Delsarte–Yudin bounds for 67 pure states on ℂP² with the frame potential (1 − r²)^(9/2)

N = 67 pure states of a system with 3 levels act as classical particles. Unit vectors x and y have the distance r = √(1 − |⟨x,y⟩|²). The energy E sums (1 − r²)^(9/2) over all 2211 pairs, and E₀ is its minimum. Particles may coincide.

Bounds are rounded outwards (lower ones down, upper ones up). Gaps and the slack on the trial come from the printed bounds.

With t = |⟨x,y⟩|², a pair has f(t) = t^(9/2). The zonal polynomials of ℂP² are P₁ = (3t − 1)/2, P₂ = (10t² − 8t + 1)/3, P₃ = (35t³ − 45t² + 15t − 1)/4, P₄ = (126t⁴ − 224t³ + 126t² − 24t + 1)/5, P₅ = (462t⁵ − 1050t⁴ + 840t³ − 280t² + 35t − 1)/6, … By the addition theorem, each structure factor S_k = 1 + (2/67) Σ_pairs P_k(t) is a sum of squares. For h = Σ c_k P_k,
E = 2244.5 c₀ − 33.5 h(1) + Σ_pairs (f − h) + 33.5 Σ_(k≥1) c_k S_k,
so E₀ ≥ 2244.5 c₀ − 33.5 h(1) if h ≤ f and c₁, c₂, … ≥ 0. Numerically f = 0.0559 + 0.269 P₁ + 0.373 P₂ + 0.233 P₃ + 0.0650 P₄ + 0.00488 P₅ − 0.000310 P₆ + (5.14×10⁻⁵) P₇ − (1.26×10⁻⁵) P₈ + … The negative P₆ term rules out h = f.

Linear programs find h, and interval arithmetic proves h ≤ f. The dual optimum (uncertified) gives a particle w partners at each contact point t, and its first negative S_k shows the least degree worth trying next.
degree | t (w) with w ≥ 0.01 | f(t) | lower bound | next S_k ≤ −0.002 (k ≤ 20) | seconds
1 | 0.323 (66) | 0.006 | 13.7 | S₂ = −11 | 0.06
2 | 0 (21.2), 0.477 (44.8) | 0, 0.036 | 53.3 | S₃ = −7.5 | 0.05
3 | 0.142 (39.6), 0.596 (26.4) | 0.0002, 0.097 | 86.37 | S₄ = −3.0 | 0.06
4 | 0 (9.4), 0.235 (37), 0.643 (19.7) | 0, 0.001, 0.137 | 91.890 | S₅ = −0.70 | 0.07
5 | 0 (8.9), 0.227 (36.4), 0.631 (20.6), 1 (0.12) | 0, 0.001, 0.126, 1 | 92.005 | S₇ = −1.4 | 0.07
7 | 0.017 (11.2), 0.242 (35), 0.638 (19.8), 1 (0.07) | 1×10⁻⁸, 0.002, 0.132, 1 | 92.017 | S₈ = −0.60 | 0.07
9 | 0 (7), 0.093 (7.7), 0.256 (31.9), 0.641 (19.4), 1 (0.06) | 0, 2×10⁻⁵, 0.002, 0.135, 1 | 92.018 | – | 0.08

The best of 127 descents has, numerically, 67 inequivalent sites, with t from 3×10⁻⁵ to 0.742. Its S_k start 1.3×10⁻⁶, 1.5×10⁻⁵, 0.00022, 0.0022, 0.52, 3.0, 0.69, 0.46. Its verified energy gives 92.018 ≤ E₀ ≤ 92.128. Random positions average 123.69, so the correlation energy (the amount that the upper bound saves) is 31.56. Relative to the correlation energy, the gap is 249% at degree 1, 123% at 2, 18% at 3, 0.75% at 4, 0.39% at 5, 0.35% at 7 and 0.35% at 9.

A short certificate is exactly
h = 0.055913 + 0.2685 P₁ + 0.37307 P₂ + 0.23271 P₃ + 0.06488 P₄ + 0.00491 P₅,
with h ≤ f proved on 12 subintervals. It has h(1) = 0.999983 against f(1) = 1, so E₀ ≥ 91.997. Its slack on the trial is 0.131. From unrounded values, the S_k supply 70.5% of that, including S₄ (3.7%) and S₅ (65.3%). The table shares out the rest, assigning the trial's pairs to the nearest local minimum of f − h.
t | P₁, P₂, P₃, P₄, P₅ | f | h | pairs | share of slack
0 | −0.5, 0.333, −0.25, 0.2, −0.167 | 0 | −2×10⁻⁷ | 411 | 10.2%
0.224 | −0.164, −0.097, 0.124, −0.051, −0.025 | 0.001192 | 0.001188 | 1140 | 12.0%
0.631 | 0.447, −0.022, −0.165, −0.056, 0.066 | 0.125931 | 0.125926 | 660 | 7.3%
1 | 1, 1, 1, 1, 1 | 1.000000 | 0.999983 | 0 | 0%

The same h gives E₀ ≥ 0.0279565N² − 0.4999915N for every N.
N | lower | upper
65 | 85.616 | 85.772
66 | 88.779 | 88.925
67 | 91.997 | 92.128
68 | 95.271 | 95.394
69 | 98.601 | 98.713